An exciton in a dielectric quantum well

Both carriers lie in the midplane of a slab of width L = 4, with 4 times its surroundings' permittivity, so v = 1/r + 2Σ 0.6ⁿ/√(r² + 16n²) over n ≥ 1. In excitonic units the relative motion in the continuum plane has H = −½∇² + V, with V = −v. Enclose E, the lowest level with angular momentum m = 2.

Bounds are rounded outwards (lower ones down, upper ones up), and coefficients so as to lower each tangent and raise the parabola. Gaps and percentages come from the printed numbers.

On radial functions, with measure r dr, H = −½(d²/dr² + (1/r)d/dr) + 2/r² + V. Near 0, v ≈ 1/r + 0.4581, and far out v ≈ 4/r − 240/r³. Since V ≥ −4/r, the Coulomb level with no nodes, n = 5/2, gives E ≥ −4²/(2·2.5²) = −32/25. V is convex in 1/r, so it lies above its tangent at r = 4.1, −0.2261 − 1.529/r. Hence E ≥ −0.2261 − 1.529²/(2·2.5²) ≥ −0.4132. V is concave in r², so it lies below the parabola −0.683 + 0.006234r² that touches at r = 5.2. Its frequency is ω = √0.012468, so E ≤ −0.683 + 3ω ≤ −0.348.

The positive function ψ = r² (r + 6.1)^(2.989) exp(−0.89r) has
  Hψ/ψ = V − 0.39605 + 1/r + 3.88521/(r + 6.1) − 2.9725605/(r + 6.1)².
Interval arithmetic shows that this exceeds −0.4 everywhere, so by Barta's theorem E does too.
Some values, each from the unrounded v:
r | r·v | V | tangent | parabola | Hψ/ψ
0.1 | 1.05 | −10.5 | −15.5 | −0.683 | −0.305
0.5 | 1.23 | −2.46 | −3.28 | −0.681 | −0.331
1 | 1.45 | −1.45 | −1.76 | −0.677 | −0.356
2 | 1.85 | −0.923 | −0.991 | −0.658 | −0.385
4 | 2.43 | −0.608 | −0.608 | −0.583 | −0.399
5 | 2.64 | −0.528 | −0.532 | −0.527 | −0.398
7 | 2.94 | −0.421 | −0.445 | −0.378 | −0.395
10 | 3.24 | −0.324 | −0.379 | −0.0596 | −0.390
20 | 3.66 | −0.183 | −0.303 | 1.81 | −0.385

Temple's E ≥ ⟨H⟩ − variance/(ρ − ⟨H⟩) needs a floor ρ under all but one level of m = 2. The tangent at r = 6.4, with n = 7/2, gives −0.1395 − 1.973²/(2·3.5²) ≥ −0.2984. That is used as ρ. The trial φ = r² (1 + 0.33r)exp(−0.73r) has Hφ = r² (0.2467 − 0.0879285r)exp(−0.73r) + (V + 1/r)φ, so ⟨H⟩ ≈ 0.17885 − 0.57422 = −0.39537, the first term being kinetic, with variance 9.88e-5. Subtracting 9.88e-5/0.0970 gives E ≥ −0.3964.

Lehmann's and Ritz's bounds from r² (1 + (α − 0.4)r)exp(−αr), with a geometric sequence of α chosen afresh in each row. The moments (uncertified) are Ritz's, and the variance is that of the mixture with the highest Temple bound. Gaps are relative to the binding at the best upper bound.
functions | first α | ratio | ⟨r⟩ | ⟨v⟩ | variance | lower | upper | gap/binding | seconds, given the α
1 | 0.73 | – | 4.93 | 0.574 | 9.9e-5 | −0.3964 | −0.3953 | 0.0028 | 0.004
2 | 0.75 | 1.5 | 4.88 | 0.577 | 2.8e-5 | −0.39582 | −0.39557 | 6.3e-4 | 0.005
3 | 0.63 | 1.2 | 4.80 | 0.581 | 4.3e-6 | −0.395756 | −0.395717 | 9.9e-5 | 0.007
5 | 0.7 | 1.2 | 4.80 | 0.581 | 2.9e-8 | −0.39572994 | −0.39572968 | 6.6e-7 | 0.008

So −0.39572994 ≤ E ≤ −0.39572968. Half of the variance comes from r < 4.1 with one function, and from r < 11 with 5. Relative to the binding energy, the earlier lower bounds fall short of the best upper one by 223% (Coulomb), 4.4% (tangent) and 1.1% (Barta).

Some low levels:
m, level | tangent | parabola | lower | upper
0, 1 | −2.462 | −0.947 | −2.45451 | −2.45450
1, 1 | −0.643 | −0.501 | −0.62083 | −0.62082
0, 2 | −0.643 | −0.348 | −0.60584 | −0.60583
2, 1 | −0.4132 | −0.348 | −0.39573 | −0.39572
1, 2 | −0.4132 | −0.2582 | −0.36686 | −0.36685
0, 3 | −0.4132 | −0.1985 | −0.35568 | −0.35567
So 2p lies at least 0.0149 below 2s, with which 1/r makes it degenerate. The first two s levels' upper bounds give binding energies in the ratio 4.1, against 9 for 1/r.